Blume–Capel model on the bcc lattice, with J₁, J₂, J₃ and D

The infinite bcc lattice consists of the integer points (x, y, z) with all three coordinates even or all odd, with metric R² = x² + y² + z². Each site has a spin S = 0 or ±1, and H = Σ J SᵢSⱼ + Σ D Sᵢ², counting each pair once, with couplings labelled by symmetry class.

class | R² | example | pairs per site
1 | 3 | (0,0,0) to (1,1,1) | 4
2 | 4 | (0,0,0) to (2,0,0) | 3
3 | 8 | (0,0,0) to (2,2,0) | 6

Bound the ground-state energy per site, E₀, for (J₁, J₂, J₃, D) = (3, 1, 1, 1), (−4, 1, 2, −1), (8, −8, 6, 21), (−3, −1, 1, −1), (3, 1, −3, 1), (4, 3, −1, 5) and (12, 11, 5, 17).

With spatial averages Q = ⟨S²⟩ and C = ⟨SᵢSⱼ⟩, the energy per site is E = 4J₁C₁ + 3J₂C₂ + 6J₃C₃ + DQ. An inequality that holds in every state of a small cluster can be averaged over all the cluster's symmetry images. That makes it a linear constraint on these moments in any configuration, periodic or not. Below, a, b, c, … are the values on a cluster's sites, in order, and brackets give the classes of their pairs. Each step adds a constraint that the last optimum violates, and minimizes E again. The steps were picked from a wider search, with the final certificate known.

For (3, 1, 1, 1), E = Q + 12C₁ + 3C₂ + 6C₃. Term by term, E ≥ −21 at the moments (Q, C₁, C₂, C₃) = (0, −1, −1, −1).
On the pair a (0,0,0), b (2,2,0) [in class 3], a² + b² + 2ab ≥ 0 in all 3² states, so L₁ = Q + C₃ ≥ 0. It was −1 at the last optimum; now linear programming gives E ≥ −20 at (1, −1, −1, −1).
On the triangle a (0,0,0), b (2,2,0), c (1,1,1) [ac, bc in class 1; ab in 3], ab + ac + bc ≥ −1 in all 3³ states, so L₂ = 1 + 2C₁ + C₃ ≥ 0. It was −2; now E ≥ −9 at (0, −1, −1, 1).
On (0,0,0), (2,0,0), (1,1,1) [ac, bc in 1; ab in 2], ab + ac + bc ≥ −1 in all 3³ states, so L₃ = 1 + 2C₁ + C₂ ≥ 0. It was −2; now E ≥ −8 at (1, 0, −1, −1).
On (2,0,0), (0,2,0), (0,0,2) [all pairs in class 3], a² + b² + c² + 2ab + 2ac + 2bc ≥ 0 in all 3³ states, so L₄ = Q + 2C₃ ≥ 0. It was −1; now E ≥ −13/2 at (1, −1/4, −1/2, −1/2).
On the sites of L₄, ab + ac + bc ≥ −1 in all 3³ states, so L₅ = 1 + 3C₃ ≥ 0. It was −1/2; now E ≥ −19/3 at (2/3, −1/3, −1/3, −1/3).
On the centred tetrahedron a (0,0,0), b (2,2,0), c (1,1,1), d (2,0,2), e (0,2,2), add these lines, whose means follow the arrows:
  2c² + a² + b² + d² + e² → 6Q
  3(ac + bc + cd + ce) → 12C₁
  2(ab + ad + ae + bd + be + de) → 12C₃
Over 3⁵ states the least sum is 0, so L₆ = Q + 2C₁ + 2C₃ ≥ 0. It was −2/3; now E ≥ −5 at (1, −1/2, 0, 0).
On a (1,1,−1), b (0,0,0), c (2,0,0), d (0,2,0), e (1,1,1), add:
  ab + ac + ad + be + ce + de → 6C₁
  ae + bc + bd → 3C₂
  cd → C₃
Over 3⁵ states the least sum is −2, so L₇ = 2 + 6C₁ + 3C₂ + C₃ ≥ 0. It was −1; now E ≥ −4 at (1, −1/2, 1/3, 0).
The certificate is E + 4 = L₂ + 2L₆ + L₇ + (1 − Q), in which no term is negative. From above, a search of periodic cells suggests S = −1 where 3x − z ≡ 0, 2 mod 8; otherwise S = +1 (4-site cell). Per cell SᵢSⱼ sums to −8 over 16, 4 over 12 and 0 over 24 pairs, which matches the optimum, so E₀ = −4.
Relative to the ordering energy (a uniformly random configuration’s energy minus this one’s), 2/3 + 4 = 14/3, the gap went 364%, 343%, 107%, 86%, 54%, 50%, 21%, 0, and dropping one constraint reopens it to 8.6% (L₂), 21% (L₆) or 21% (L₇). For general couplings the multipliers are 4J₁ − 5J₂ − 6J₃ on L₂, 2J₂ + 6J₃ − 2J₁ on L₆, J₂ on L₇ and 2J₂ + 6J₃ − 2J₁ − D on (1 − Q). Varying J₃ alone, the proof holds for 5/6 ≤ J₃ ≤ 7/6.

For (−4, 1, 2, −1), E = −Q − 16C₁ + 3C₂ + 12C₃. With L₁ to L₇, E ≥ −24 at (1, 1, −1, −1/3).
On the sites of L₂, the integer N = 2c−a−b has ⟨N⟩ = 0 and ⟨N²⟩ = 6Q − 8C₁ + 2C₃, so N(N−1) ≥ 0 gives L₈ = 3Q − 4C₁ + C₃ ≥ 0. It was −4/3; now E ≥ −56/3 at (1, 2/3, −1, −1/3).
On the sites of L₂, ab − ac − bc ≥ −1 in all 3³ states, so L₉ = 1 − 2C₁ + C₃ ≥ 0. It was −2/3; now E ≥ −40/3 at (1, 1/3, −1, −1/3).
On the sites of L₃, ab − ac − bc ≥ −1 in all 3³ states, so L₁₀ = 1 − 2C₁ + C₂ ≥ 0. It was −2/3; now E ≥ −34/3 at (1, 1/3, −1/3, −1/3).
On a (1,1,−1), b (0,0,0), c (2,0,0), d (0,2,0), e (1,1,1) [ab, ac, ad, be, ce, de in 1; ae, bc, bd in 2; cd in 3], N = 2a−b−c−2d+2e has ⟨N⟩ = 0 and ⟨N²⟩ = 14Q − 32C₁ + 14C₂ + 4C₃, so N(N−1) ≥ 0 gives L₁₁ = 7Q − 16C₁ + 7C₂ + 2C₃ ≥ 0. It was −4/3; now E ≥ −226/21 at (1, 1/3, −1/7, −1/3).
On the sites of L₆, add:
  −(ac + bc + cd + ce) → −4C₁
  ab + ad + ae + bd + be + de → 6C₃
Over 3⁵ states the least sum is −2, so L₁₂ = 1 − 2C₁ + 3C₃ ≥ 0. It was −2/3; now E ≥ −60/7 at (1, 1/2, 1/7, 0).
On the sites of L₇, add:
  −(ab + ac + ad + be + ce + de) → −6C₁
  ae + bc + bd → 3C₂
  cd → C₃
Over 3⁵ states the least sum is −2, so L₁₃ = 2 − 6C₁ + 3C₂ + C₃ ≥ 0. It was −4/7; now E ≥ −8 at (1, 1/2, 1/3, 0).
The certificate is E + 8 = 2L₉ + 3L₁₂ + L₁₃ + (1 − Q). Take S = −1 where x − z ≡ 0, 2 mod 8; otherwise S = +1 (4-site cell). Per cell SᵢSⱼ sums to 8 over 16, 4 over 12 and 0 over 24 pairs, which matches the optimum, so E₀ = −8.
Relative to the ordering energy, −2/3 + 8 = 22/3, the gap went 218%, 145%, 73%, 45%, 38%, 7.8%, 0, and dropping one constraint reopens it to 11% (L₉), 27% (L₁₂) or 7.8% (L₁₃). The simpler choice of S = −1 where x − z ≡ 0 mod 4; otherwise S = +1 (2-site cell) has moments (1, 0, −1/3, −1/3), so the certificate's nonzero terms are L₉ = 2/3 and L₁₃ = 2/3, and it lies 2·(2/3) + 2/3 = 2 above the lower bound.

For (8, −8, 6, 21), E = 21Q + 32C₁ − 24C₂ + 36C₃. With L₁ to L₁₃, E ≥ −24 at (0, 0, 1, 0).
On (0,0,0), (2,0,0) [in class 2], (a−b)(a−b−1) ≥ 0 gives L₁₄ = Q − C₂ ≥ 0. It was −1; now E ≥ −61/3 at (1, −1/6, 1, −1/3).
On (0,0,0), (2,0,0), (0,2,0) [ab, ac in 2; bc in 3], (2a−b−c)(2a−b−c−1) ≥ 0 gives L₁₅ = 3Q − 4C₂ + C₃ ≥ 0. It was −4/3; now E ≥ −13 at (1, −1/2, 3/4, 0).
On the square a (0,0,0), b (2,0,0), c (0,2,0), d (2,2,0) [ab, ac, bd, cd in 2; ad, bc in 3], N = a−b−c+d has ⟨N⟩ = 0 and ⟨N²⟩ = 4Q − 8C₂ + 4C₃, so N(N−1) ≥ 0 gives L₁₆ = Q − 2C₂ + C₃ ≥ 0. It was −1/2; now E ≥ −29/4 at (3/4, −5/8, 1/2, 1/4).
On a (0,0,0), b (2,0,0), c (0,2,0), d (1,1,1), e (0,0,2), f (2,2,2), add:
  2d² + b² + c² + e² → 5Q
  3(bd + cd + de) + 2df − ad → 10C₁
  −(ab + ac + ae) → −3C₂
  2(bc + be + ce) + bf + cf + ef → 9C₃
Over 3⁶ states the least sum is −1, so L₁₇ = 1 + 5Q + 10C₁ − 3C₂ + 9C₃ ≥ 0. It was −3/4; now E ≥ −27/5 at (1, −3/5, 3/5, 1/5).
On a (0,0,0), b (2,0,0), c (0,2,0), d (2,2,0), e (1,1,1), f (0,0,2), add:
  a² + b² + c² → 3Q
  be + ce + ef − ae → 2C₁
  −(af + bd + cd) − 2(ab + ac) → −7C₂
  2bc + ad + bf + cf → 5C₃
Over 3⁶ states the least sum is −1, so L₁₈ = 1 + 3Q + 2C₁ − 7C₂ + 5C₃ ≥ 0. It was −2/5; now E ≥ −14/3 at (2/3, −17/24, 7/12, 1/2).
The certificate is E + 14/3 = (4/3)L₁₆ + (17/6)L₁₇ + (11/6)L₁₈. Take S = −1 where z ≡ 0 mod 3; S = +1 for 1; otherwise S = 0 (3-site cell). Per cell SᵢSⱼ sums to −4 over 12, 3 over 9 and 0 over 18 pairs, and the moments are (2/3, −1/3, 1/3, 0), so E₀ = −14/3.
Relative to the ordering energy, 14 + 14/3 = 56/3, the gap went 104%, 84%, 45%, 14%, 3.9%, 0, and dropping one constraint reopens it to 0.84% (L₁₆), 10% (L₁₇) or 3.9% (L₁₈). The simpler choice of S = 0 everywhere has moments (0, 0, 0, 0), so the certificate's nonzero terms are L₁₇ = 1 and L₁₈ = 1, and it lies (17/6)·1 + (11/6)·1 = 14/3 above the lower bound.

For (−3, −1, 1, −1), E = −Q − 12C₁ − 3C₂ + 6C₃. With L₁ to L₁₈, E ≥ −10 at (1, 1, 1, 1).
The certificate is E + 10 = 6L₉ + (1 − Q) + 3(1 − C₂). Take S = +1 everywhere. Per cell SᵢSⱼ sums to 4 over 4, 3 over 3 and 6 over 6 pairs, which matches the optimum, so E₀ = −10.
For general couplings the multipliers are 6J₃ on L₉, −D on (1 − Q), −4J₁ − 12J₃ on (1 − C₁) and −3J₂ on (1 − C₂). Varying D alone, the proof holds for D ≤ 0.

For (3, 1, −3, 1), E = Q + 12C₁ + 3C₂ − 18C₃. With L₁ to L₁₈, E ≥ −26 at (1, −1, 1, 1).
The certificate is E + 26 = 4L₃ + L₁₄ + 4(1 + C₁) + 18(1 − C₃). Take S = −1 where x ≡ 0 mod 2; otherwise S = +1 (2-site cell). Per cell SᵢSⱼ sums to −8 over 8, 6 over 6 and 12 over 12 pairs, which matches the optimum, so E₀ = −26.
As C₂ = 1 + L₃ − 2(1 + C₁), and C₂ ≤ 1 always, any configuration within ε of E₀ has 1 − (1/2)ε ≤ C₂ ≤ 1.

For (4, 3, −1, 5), E = 5Q + 16C₁ + 9C₂ − 6C₃. With L₁ to L₁₈, E ≥ −44/3 at (0, −1/6, −2/3, 1).
On the sites of L₁, (a−b)(a−b−1) ≥ 0 gives L₁₉ = Q − C₃ ≥ 0. It was −1; now E ≥ −10 at (1, 0, −1, 1).
The certificate is E + 10 = 8L₃ + 5L₁₉ + (1 + C₂) + (1 − C₃). Take S = −1 where x + y + z ≡ 0, 1 mod 4; otherwise S = +1 (4-site cell). Per cell SᵢSⱼ sums to 0 over 16, −12 over 12 and 24 over 24 pairs, which matches the optimum, so E₀ = −10.
Relative to the ordering energy, 10/3 + 10 = 40/3, the gap went 35%, 0, and dropping one constraint reopens it to 35% (L₁₉). Dropping just L₃ costs nothing. As C₁ = (1/2)L₃ − (1/2)(1 + C₂), any configuration within ε of E₀ has −(1/2)ε ≤ C₁ ≤ (1/16)ε.

For (12, 11, 5, 17), E = 17Q + 48C₁ + 33C₂ + 30C₃. With L₁ to L₁₉, E ≥ −736/43 at (28/43, 0, −24/43, −14/43).
On a (1,1,−1), b (0,0,0), c (2,0,0), d (0,2,0), e (1,−1,1), f (−1,1,1), g (1,1,1), k (0,0,2), l (2,2,2), add:
  2g² + a² + b² + c² + d² + e² + f² + k² → 9Q
  3(bg + cg + dg + gk) + 2(ab + ac + ad + be + bf + ce + df + ek + fk) − 2gl → 28C₁
  5(ag + eg + fg) + 2(bc + bd + bk) → 21C₂
  4(ae + af + ef) + 2(cd + ck + dk) → 18C₃
  2(ak + cf + de) − 2(al + el + fl) → 0, in a further class 4, with R² = 11
Over 3⁹ states the least sum is −4, so L₂₀ = 4 + 9Q + 28C₁ + 21C₂ + 18C₃ ≥ 0. It was −332/43; now E ≥ −272/41 at (10/41, −15/41, −2/123, 10/41).
On a (1,1,−1), b (0,0,0), c (2,0,0), d (0,2,0), e (2,2,0), f (1,−1,1), g (−1,1,1), k (1,1,1), l (3,1,1), m (0,0,2), o (2,0,2), add:
  4(b² + c² + k²) + 2(d² + e² + m² + o²) + a² + f² + g² + l² → 24Q
  8(bk + ck) + 5(ab + ac + bf + cf) + 4(dk + ek + km + ko) + 2(ad + ae + bg + cl + dg + el + fm + fo + gm + lo) → 72C₁
  8bc + 5(ak + bd + bm + ce + co + fk) + gk + kl → 40C₂
  4(af + dm + eo) + 3(be + bo + cd + cm) + 2(ag + al + fg + fl) → 32C₃
  2(am + ao + df + ef) − 2(dl + eg + go + lm) → 0, in class 4
Over 3¹¹ states the least sum is −4, so L₂₁ = 1 + 6Q + 18C₁ + 10C₂ + 8C₃ ≥ 0. It was −7/3; now E ≥ −2232/413 at (153/413, 29/826, −14/59, −153/826).
On a (1,1,−1), b (0,0,0), c (2,0,0), d (0,2,0), e (2,2,0), f (1,−1,1), g (−1,1,1), k (1,1,1), l (0,0,2), m (2,0,2), o (0,2,2), add:
  4k² + 3(a² + f² + g²) + 2(b² + c² + d² + l²) + e² + m² + o² → 24Q
  6(bk + ck + dk + kl) + 4(ac + ad + cf + dg + fl + gl) + 3(ab + bf + bg) − 2(ae + fm + go) → 51C₁
  6(ak + fk + gk) + 4(bc + bd + bl) → 30C₂
  6(af + ag + fg) + 4(cd + cl + dl) + 2(em + eo + mo) + be + bm + bo → 39C₃
  4(al + cg + df) − 2(am + ao + ef + eg + fo + gm) → 0, in class 4
Over 3¹¹ states the least sum is 0, so L₂₂ = 8Q + 17C₁ + 10C₂ + 13C₃ ≥ 0. It was −72/59; now E ≥ −4824/1001 at (477/1001, 41/2002, −62/143, 27/2002).
On a cluster of 11 sites, optimized weights (not listed), checked on all 3¹¹ states, give L₂₃ = 10 + 40Q + 112C₁ + 81C₂ + 63C₃ ≥ 0. It was −5835/2002; now E ≥ −7494/1601 at (2919/3202, −529/3202, −613/3202, −633/3202).
The certificate is E + 7494/1601 = (1517/1601)L₂₀ + (666/1601)L₂₁ + (816/1601)L₂₂ + (76/1601)L₂₃. Take S = −1 where x − z ≡ 0 mod 4; otherwise S = +1 (2-site cell). Per cell SᵢSⱼ sums to 0 over 8, −2 over 6 and −4 over 12 pairs, and the moments are (1, 0, −1/3, −1/3), so −7494/1601 ≤ E₀ ≤ −4. The gap, (666/1601)·1 + (816/1601)·(1/3) + (76/1601)·2 = 1090/1601, comes from L₂₁ = 1, L₂₂ = 1/3 and L₂₃ = 2. The search did not close it.
Relative to the ordering energy, 34/3 + 4 = 46/3, the gap went 86%, 17%, 9.2%, 5.3%, 4.4%, and dropping one constraint widens it to 5.7% (L₂₀), 5.1% (L₂₁), 6.6% (L₂₂) or 5.3% (L₂₃). The simpler choice of S = 0 everywhere has moments (0, 0, 0, 0), so the certificate's nonzero terms are L₂₀ = 4, L₂₁ = 1 and L₂₃ = 10, and it lies (1517/1601)·4 + (666/1601)·1 + (76/1601)·10 = 7494/1601 above the lower bound.

The searches whose results were kept took 2 s.